Relaxation rate of a facilitated spin chain with a softened constraint

In equilibrium the sites of an infinite chain independently hold 0 or 1, with probabilities 1/2 and 1/2. Site i is redrawn at rate 1 if at least one of the sets {i − 1, i + 3}, {i + 1, i + 3} and {i + 2, i + 3} holds only 1's, and at rate 1/20 otherwise. Bound the generator's gap Δ.

All bounds are rounded outwards (lower ones down, upper ones up). The percentage width comes from the printed bounds.

Minus the generator is H = Σhᵢ, where hᵢ = g(1 − average over site i), and the rate g depends on the context, which is written with a dot for that site. Comparison with independent sites gives Δ ≥ 1/20.

On 2 free sites (in parentheses) between fixed ones, the nonzero blocks of H are
0(00,01,10,11)000 (and 3 more with this spectrum): [[2,−1,−1,0], [−1,2,0,−1], [−1,0,2,−1], [0,−1,−1,2]]/40, eigenvalues 0, 1/20 (×2), 1/10
0(00,01,10,11)001 (and 2 more with this spectrum): [[2,−1,−1,0], [−1,2,0,−1], [−1,0,21,−20], [0,−1,−20,21]]/40, characteristic polynomial x(20x − 1)(800x² − 880x + 61), eigenvalues 0, 1/20, (22 − √362)/40, (22 + √362)/40
0(00,01,10,11)011: [[21,−20,−1,0], [−20,40,0,−20], [−1,0,21,−20], [0,−20,−20,40]]/40, characteristic polynomial x(x − 1)(40x² − 82x + 23), eigenvalues 0, (41 − √761)/40, 1, (41 + √761)/40
0(00,01,10,11)101 (and 4 more with this spectrum): [[21,−20,−1,0], [−20,21,0,−1], [−1,0,21,−20], [0,−1,−20,21]]/40, eigenvalues 0, 1/20, 1, 21/20
0(00,01,10,11)111 (and 2 more with this spectrum): [[2,−1,−1,0], [−1,2,0,−1], [−1,0,2,−1], [0,−1,−1,2]]/2, eigenvalues 0, 1 (×2), 2

On 3 free sites, the slowest blocks of H are
0(000,001,010,011,100,101,110,111)000 (and 1 more with this spectrum): [[3,−1,−1,0,−1,0,0,0], [−1,3,0,−1,0,−1,0,0], [−1,0,3,−1,0,0,−1,0], [0,−1,−1,3,0,0,0,−1], [−1,0,0,0,3,−1,−1,0], [0,−1,0,0,−1,3,0,−1], [0,0,−1,0,−1,0,3,−1], [0,0,0,−1,0,−1,−1,3]]/40, eigenvalues 0, 1/20 (×3), 1/10 (×3), 3/20
0(000,001,010,011,100,101,110,111)001 (and 1 more with this spectrum): [[3,−1,−1,0,−1,0,0,0], [−1,3,0,−1,0,−1,0,0], [−1,0,22,−20,0,0,−1,0], [0,−1,−20,22,0,0,0,−1], [−1,0,0,0,3,−1,−1,0], [0,−1,0,0,−1,3,0,−1], [0,0,−1,0,−1,0,22,−20], [0,0,0,−1,0,−1,−20,22]]/40, characteristic polynomial x(20x − 1)²(10x − 1)(800x² − 880x + 61)(800x² − 960x + 107), eigenvalues 0, 1/20 (×2), (22 − √362)/40, 1/10, (24 − √362)/40, …

Upper bounds. A test function Σₓe^(ikx)uₓ gives Δ ≤ f/S, its Dirichlet form over its variance, per site. Below, [w] is 1 where the string w occurs and 0 elsewhere. For u = [00000] at k = 0, f sums probability × rate × |change|² over one direction of each move that contributes: 0000(1→0)0000 1/512 × 1/40 × 25; 0000(1→0)0001 1/512 × 1/40 × 16; 0000(1→0)001 1/256 × 1/40 × 9; 0000(1→0)010 1/256 × 1/40 × 4; 0000(1→0)011 1/256 × 1/2 × 4; 0000(1→0)100 1/256 × 1/40 × 1; 0000(1→0)101 1/256 × 1/2 × 1; 0000(1→0)110 1/256 × 1/40 × 1; 0000(1→0)111 1/256 × 1/2 × 1; 1000(1→0)0000 1/512 × 1/40 × 16; 1000(1→0)0001 1/512 × 1/40 × 9; 1000(1→0)001 1/256 × 1/40 × 4; 1000(1→0)010 1/256 × 1/40 × 1; 1000(1→0)011 1/256 × 1/2 × 1; 100(1→0)0000 1/256 × 1/40 × 9; 100(1→0)0001 1/256 × 1/40 × 4; 100(1→0)001 1/128 × 1/40 × 1; 10(1→0)0000 1/128 × 1/40 × 4; 10(1→0)0001 1/128 × 1/40 × 1; 1(1→0)0000 1/64 × 1/40 × 1. S is the Fourier sum of the covariances at all distances. The best few distinct bounds from each length of string, with k the best multiple of π/2 or π/3 for each u:
u | mean | covariance at distance 0, 1, … | k | S | f | Δ ≤
[0] | 1/2 | 1/4 | 0 | 1/4 | 149/1280 | 149/320
[00] | 1/4 | 3/16, 1/16 | 0 | 5/16 | 11/80 | 11/25
[01] | 1/4 | 3/16, −1/16 | π | 5/16 | 233/1280 | 233/400
[000] | 1/8 | 7/64, 3/64, 1/64 | 0 | 15/64 | 43/512 | 43/120
[100] | 1/8 | 7/64, −1/64, −1/64 | π/2 | 9/64 | 199/2560 | 199/360
[0000] | 1/16 | 15/256, 7/256, 3/256, 1/256 | 0 | 37/256 | 199/5120 | 199/740
[00000] | 1/32 | 31/1024, 15/1024, 7/1024, 3/1024, … | 0 | 83/1024 | 111/5120 | 111/415
[000000] | 1/64 | 63/4096, 31/4096, 15/4096, 7/4096, … | 0 | 177/4096 | 491/40960 | 0.278
Optimizing u on 2, 3, 7, 9 sites (2, 4, 64, 256 parameters, 0.3 s) gives Δ ≤ 0.429, 0.352, 0.157, 0.153 at k = 0.

Lower bounds. Let εₘ be the least nonzero level of m consecutive terms with the worst fixed boundary. Terms more than 3 apart commute, so their products are ≥ 0, and ‖h‖ ≤ 1. Squaring the block and adding its translates, as Knabe did, then gives Δ ≥ (mεₘ − 3²)/(m − 3), which no length below makes positive. More flexibly, a semidefinite program makes Σᵢⱼhᵢhⱼ/(m − |i − j|) − γΣhᵢ/m + Y⊗1 − 1⊗Y ≥ 0 on the block, where Y acts on the excited states of m − 1 terms, within each class of strings that they connect. Over all translates Y cancels and only distant products are missing, so H² ≥ γH and Δ ≥ γ.
m | largest matrix | εₘ ≥ | that boundary | unknowns in Y | γ | seconds
4 | 16 | 1/20 | 0…000 | 448 | fails (≈ −0.18) | 0.08
5 | 32 | 1/20 | 0…000 | 1920 | fails (≈ −0.15) | 2
6 | 64 | 1/20 | 0…000 | 7936 | fails (≈ −0.13) | 69
7 | 128 | 0.049999 | 0…000 | – | not run | 0.1
8 | 256 | 0.049999 | 0…000 | – | not run | 0.5

So 1/20 ≤ Δ ≤ 0.153, a width of 67% of the upper bound.